Which solvable potential comes closest to the Hellmann pseudopotential?

In the continuum in three dimensions, H = −½∇² + V(r) in atomic units, with V(r) = −1/r + 0.5e^(−0.5r)/r. With n radial nodes, bound the levels (n = 2, ℓ = 1), (n = 0, ℓ = 4), (n = 0, ℓ = 6) and (n = 2, ℓ = 3) by pointwise comparison with solvable potentials. Errors, in brackets, are relative to the binding energy.

Bounds are rounded outwards (lower ones down, upper ones up). Errors and the gap come from the printed numbers.

Let U be V plus the centrifugal term. If U − W ≥ c everywhere, min–max puts each level above c plus W's level, and U − W ≤ c puts it below. Each c is proved in interval arithmetic, for rounded parameters. Only some of the forms tried are listed. On each side the last is the best, leaving aside any that barely improves on a simpler one. Errors are measured from the middle of the node count's interval.

For n = 2, ℓ = 1, U = −1/r + 0.5e^(−0.5r)/r + 1/r², and a validated node count gives −0.029030 < E < −0.029029.
- The Coulomb form, W = ½[s(s − 1)/r² − b/r], has the level ½[−b²/(2n + 2s)²]. With s = 2 and b = 2: W = 1/r² − 1/r and U − W ≥ 0, tightest at r = ∞. Adding ½[−(2/8)²] ≈ −0.03125 gives E ≥ −0.0313 (7.8%).
- From below, the search found no gain from moving s away from 2 in the Coulomb form.
- The oscillator form, W = ½[s(s − 1)/r² + b²r²], has the level ½[b(4n + 2s + 1)]. With s = 2 and b = 0.00363: W = 1/r² + 0.00000658845r² and U − W ≤ −0.03542, tightest at r ≈ 42. Adding ½[0.00363·13] ≈ 0.02360 gives E ≤ −0.0118 (59%).
- Kratzer, with s = 2.27 and b = 2.07: W = 1.44145/r² − 1.035/r and U − W ≤ 0.000695, tightest at r ≈ 2.4 and 25. Adding ½[−(2.07/8.54)²] ≈ −0.029376 gives E ≤ −0.02868 (1.2%).
- From above, the search found no gain from moving s away from 2 in the oscillator form.
The gap is 9.0%. This is how far the two best curves lie from U:
r | 3.3 | 13 | 26 | 33 | 42
probability inside r | 2% | 16% | 51% | 85% | 98%
Coulomb, below | 0.02910 | 0.00006 | 4×10⁻⁸ | 1×10⁻⁹ | 9×10⁻¹²
Kratzer, above | 0.00153 | 0.00056 | 2×10⁻⁶ | 0.00004 | 0.00011

For n = 0, ℓ = 4, U = −1/r + 0.5e^(−0.5r)/r + 10/r², and a validated node count gives −0.01999405 < E < −0.01999404.
- Coulomb, with s = 5 and b = 2: W = 10/r² − 1/r and U − W ≥ 0, tightest at r = ∞. Adding ½[−(2/10)²] ≈ −0.02000000 gives E ≥ −0.0200000 (0.030%).
- Oscillator, with s = 5 and b = 0.0061: W = 10/r² + 0.000018605r² and U − W ≤ −0.05007, tightest at r ≈ 30. Adding ½[0.0061·11] ≈ 0.03355 gives E ≤ −0.0165 (17%).
- Kratzer, with s = 5.1 and b = 2.07: W = 10.455/r² − 1.035/r and U − W ≤ 0.0006732, tightest at r ≈ 26. Adding ½[−(2.07/10.2)²] ≈ −0.0205926 gives E ≤ −0.019919 (0.38%).

For n = 0, ℓ = 6, U = −1/r + 0.5e^(−0.5r)/r + 21/r², and a validated node count gives −0.0102040745 < E < −0.0102040744.
- Coulomb, with s = 7 and b = 2: W = 21/r² − 1/r and U − W ≥ 0, tightest at r = ∞. Adding ½[−(2/14)²] ≈ −0.01020408163 gives E ≥ −0.0102040817 (0.000071%).
- Oscillator, with s = 7 and b = 0.00242: W = 21/r² + 0.0000029282r² and U − W ≤ −0.02703, tightest at r ≈ 56. Adding ½[0.00242·15] ≈ 0.01815 gives E ≤ −0.0088 (14%).
- Kratzer, with s = 7.07 and b = 2.04: W = 21.45745/r² − 1.02/r and U − W ≤ 0.0002187, tightest at r ≈ 46. Adding ½[−(2.04/14.14)²] ≈ −0.0104071 gives E ≤ −0.010188 (0.16%).

For n = 2, ℓ = 3, U = −1/r + 0.5e^(−0.5r)/r + 6/r², and a validated node count gives −0.0138391 < E < −0.0138390.
- Coulomb, with s = 4 and b = 2: W = 6/r² − 1/r and U − W ≥ 0, tightest at r = ∞. Adding ½[−(2/12)²] ≈ −0.0138889 gives E ≥ −0.013889 (0.36%).
- Oscillator, with s = 4 and b = 0.00165: W = 6/r² + 0.00000136125r² and U − W ≤ −0.02094, tightest at r ≈ 72. Adding ½[0.00165·17] ≈ 0.01403 gives E ≤ −0.0069 (50%).
- Kratzer, with s = 4.12 and b = 2.05: W = 6.4272/r² − 1.025/r and U − W ≤ 0.000366, tightest at r ≈ 34. Adding ½[−(2.05/12.24)²] ≈ −0.014025 gives E ≤ −0.01365 (1.4%).

By these comparisons, the step from (n = 2, ℓ = 1) up to (n = 0, ℓ = 4) is between 0.0086 and 0.0114, which proves their order.